Delsarte–Yudin bounds for 29 pure states on ℂP² with the flat-topped repulsion exp(−(r/0.7)³)

N = 29 pure states of a system with 3 levels act as classical particles. Unit vectors x and y have the distance r = √(1 − |⟨x,y⟩|²). The energy E sums exp(−(r/0.7)³) over all 406 pairs, and E₀ is its minimum. Particles may coincide.

Bounds are rounded outwards (lower ones down, upper ones up). Gaps and the slack on the trial come from the printed bounds, and shares of the slack are rounded so that they add up.

Write exp(−(r/0.7)³) as f(t), with t = |⟨x,y⟩|². The zonal polynomials of ℂP² are P₁ = (3t − 1)/2, P₂ = (10t² − 8t + 1)/3, P₃ = (35t³ − 45t² + 15t − 1)/4, P₄ = (126t⁴ − 224t³ + 126t² − 24t + 1)/5, P₅ = (462t⁵ − 1050t⁴ + 840t³ − 280t² + 35t − 1)/6, … By the addition theorem, each structure factor S_k = 1 + (2/29) Σ_pairs P_k(t) is a sum of squares. For h = Σ c_k P_k,
E = 420.5 c₀ − 14.5 h(1) + Σ_pairs (f − h) + 14.5 Σ_(k≥1) c_k S_k,
so E₀ ≥ 420.5 c₀ − 14.5 h(1) if h ≤ f and c₁, c₂, … ≥ 0. Numerically f = 0.259 + 0.587 P₁ + 0.274 P₂ − 0.0251 P₃ − 0.0593 P₄ − 0.0226 P₅ − 0.00534 P₆ + … The negative P₃ term rules out h = f.

Linear programs find h, and interval arithmetic proves h ≤ f. The dual optimum (uncertified) gives a particle w partners at each contact point t, and its first negative S_k shows the least degree worth trying next.
degree | t (w) with w ≥ 0.01 | f(t) | lower bound | next S_k ≤ −0.002 (k ≤ 20) | seconds
1 | 0.31 (28) | 0.188 | 76.2 | S₂ = −3.8 | 0.04
2 | 0 (0.53), 0.257 (25.3), 1 (2.2) | 0.054, 0.155, 1 | 88.481 | – | 0.03

The best of 300 descents puts the particles on 10 sites, to within r = 0.02: 9 sites holding 3 and 1 site holding 2. Pairs of sites lie at t = 0.054 (×3), 0.176 (×3), 0.206 (×6), 0.207 (×3), 0.208 (×6), 0.306 (×6), 0.307 (×6), 0.308 (×6), 0.396 (×6). Its S_k start 0.00027, 0.0022, 5.3, 2.7, 2.1, 3.5. Its verified energy gives 88.481 ≤ E₀ ≤ 88.812. Random positions average 105.03, so the correlation energy (the amount that the upper bound saves) is 16.22. Relative to the correlation energy, the gap is 78% at degree 1 and 2.0% at 2.

A short certificate is exactly
h = 0.24489 + 0.5309 P₁ + 0.2242 P₂,
with h ≤ f proved on 22 subintervals. It has h(1) = 0.99999 against f(1) = 1, so E₀ ≥ 88.476. Its slack on the trial is 0.336. From unrounded values, the S_k supply 2.8% of that, including S₂ (2.2%). The table shares out the rest, assigning the trial's pairs to the nearest local minimum of f − h.
t | P₁, P₂ | f | h | pairs | share of slack
0 | −0.5, 0.333 | 0.05418 | 0.05417 | 18 | 7.1%
0.257 | −0.115, −0.132 | 0.15456 | 0.15454 | 360 | 90.0%
1 | 1, 1 | 1.00000 | 0.99999 | 28 | 0.1%

The same h gives E₀ ≥ 0.122445N² − 0.499995N for every N.
N | lower | trial's sites × occupancy | upper
27 | 75.76254 | 9×3 | 75.76935
28 | 81.997 | 9×3 + 1×1 | 82.220
29 | 88.476 | 9×3 + 1×2 | 88.812
30 | 95.200 | 1×4 + 8×3 + 1×2 | 95.725
31 | 102.169 | 1×4 + 7×3 + 3×2 | 102.836

Must particles come close? If all pairs have r ≥ r₀, h ≤ f is only needed there, and degree 20 gives E ≥ 88.501 for r₀ = 0.02, E ≥ 88.602 for r₀ = 0.05 and E ≥ 88.914 for r₀ = 0.1. The last exceeds the upper bound, so every ground state has a pair with r < 0.1.